Ground-state phase diagram of the lattice gas on the chain

The infinite chain has a site at every integer x, and R is the distance between two sites. Each site has an occupation n = 0 or 1, and H = Σ V nᵢnⱼ + Σ W nᵢnⱼnₖ − Σ μ nᵢ, counting each pair once, with couplings labelled by symmetry class. W acts on every image of the straight row −2, 0, 2 (1 per site).

class | R² | example | pairs per site
1 | 1 | 0 to 1 | 1
2 | 4 | 0 to 2 | 1

Bound the ground-state energy per site, E₀, for all real V₁, V₂, W and μ.

With spatial averages θ = ⟨n⟩, P = ⟨nᵢnⱼ⟩ and T = ⟨nᵢnⱼnₖ⟩, the energy per site is E = −μθ + V₁P₁ + V₂P₂ + WT. An inequality that holds in every state of a small cluster can be averaged over all the cluster's symmetry images. That makes it a linear constraint on these moments in any configuration, periodic or not. Below, a, b, c, … are the values on a cluster's sites, in order, and brackets give the classes of their pairs.

On the pair a at 0, b at 2 [in class 2], L₁ = ⟨(1−a)(1−b)⟩ = 1 − 2θ + P₂ ≥ 0.
On the pair 0, 1 [in class 1], L₂ = ⟨(1−a)(1−b)⟩ = 1 − 2θ + P₁ ≥ 0.
On the straight row a at −2, b at 0, c at 2 [ab, bc in class 2; abc in T], ⟨ab(1−c) + bc(1−a)⟩ = 2P₂ − 2T, so L₃ = P₂ − T ≥ 0.
On the straight row 0, 1, 2 [ab, bc in class 1; ac in 2], the integer N = a−b+c has ⟨N⟩ = θ and ⟨N²⟩ = 3θ − 4P₁ + 2P₂, so N(N−1) ≥ 0 gives L₄ = θ − 2P₁ + P₂ ≥ 0.
On the sites of L₃, L₅ = ⟨b(1−a)(1−c)⟩ = θ − 2P₂ + T ≥ 0.
On the sites of L₄, (a+b+c−1)(a+b+c−2) ≥ 0 gives L₆ = 1 − 3θ + 2P₁ + P₂ ≥ 0.
On the straight row a at −1, b at 0, c at 1, d at 2, e at 3, add these lines, whose means follow the arrows:
  −(a + e) − 2(b + c + d) → −8θ
  ab + bc + cd + de → 4P₁
  ac + bd + ce → 3P₂
  −ace → −T
Over 2⁵ states the least sum is −3, so L₇ = 3 − 8θ + 4P₁ + 3P₂ − T ≥ 0.

These, with the obvious P₁ ≥ 0 and T ≥ 0, enclose a polytope with 9 vertices. As E is linear, its least value at a vertex bounds E₀ from below.

vertex | k with Lₖ = 0 | θ | P₁ | P₂ | T | E
I | 1, 2, 3, 4, 5 | 1 | 1 | 1 | 1 | V₁ + V₂ + W − μ
II | 3, 4, 5 | 0 | 0 | 0 | 0 | 0
III | 2, 3, 5, 6, 7 | 1/2 | 0 | 1/2 | 1/2 | (V₂ + W − μ)/2
IV | 1, 2, 5, 6, 7 | 2/3 | 1/3 | 1/3 | 0 | (V₁ + V₂ − 2μ)/3
V | 3, 6 | 1/3 | 0 | 0 | 0 | −μ/3
VI | 1, 2, 3, 7 | 3/4 | 1/2 | 1/2 | 1/2 | (2V₁ + 2V₂ + 2W − 3μ)/4
VII | 1, 3, 4, 6, 7 | 1/2 | 1/4 | 0 | 0 | (V₁ − 2μ)/4
VIII | 5, 6 | 2/5 | 0 | 1/5 | 0 | (V₂ − 2μ)/5
IX | 1, 4, 5 | 2/3 | 1/2 | 1/3 | 0 | (3V₁ + 2V₂ − 4μ)/6

Periodic structures realize these:
I: the full lattice.
II: the empty lattice.
III: particles only where x ≡ 0 mod 2 (2-site cell).
IV: vacancies only where x ≡ 0 mod 3 (3-site cell).
V: particles only where x ≡ 0 mod 3 (3-site cell).
VI: vacancies only where x ≡ 0 mod 4 (4-site cell).
VII: particles only where x ≡ 0, 1 mod 4 (4-site cell).
VIII: particles only where x ≡ 0, 2 mod 5 (5-site cell).
IX: vacancies only where x ≡ 0, 1 mod 6 (6-site cell).

As all 9 are realized, the bound is always exact. A realized vertex is a ground state wherever no adjacent vertex (in brackets) is lower, for example:
VII: 3V₁ + 4V₂ + 4W ≥ 2μ (I), 2μ ≥ V₁ (II), 2V₂ + 2W ≥ V₁ (III), V₁ + 4V₂ ≥ 2μ (IV), 2μ ≥ 3V₁ (V), V₁ + 2V₂ + 2W ≥ μ (VI), 3V₁ + 4V₂ ≥ 2μ (IX).
VIII: 2μ ≥ V₂ (II), 3V₂ + 5W ≥ μ (III), 5V₁ + 2V₂ ≥ 4μ (IV), μ ≥ 3V₂ (V).
IX: 3V₁ + 4V₂ + 6W ≥ 2μ (I), 4μ ≥ 3V₁ + 2V₂ (II), V₁ ≤ 0 (IV), 2μ ≥ 3V₁ + 4V₂ (VII).

The last table starts from the box in which each moment has its own range, and admits the Lₖ by cluster size. It counts the region's vertices and those that a structure realizes. The searches whose results were kept took 0.02 s, with candidate clusters and inequalities already listed.

inequalities | vertices | realized | relative volume
none | 16 | 2 | 164
up to 2 sites | 16 | 2 | 109
up to 3 sites | 9 | 8 | 1.02
up to 5 sites | 9 | 9 | 1.00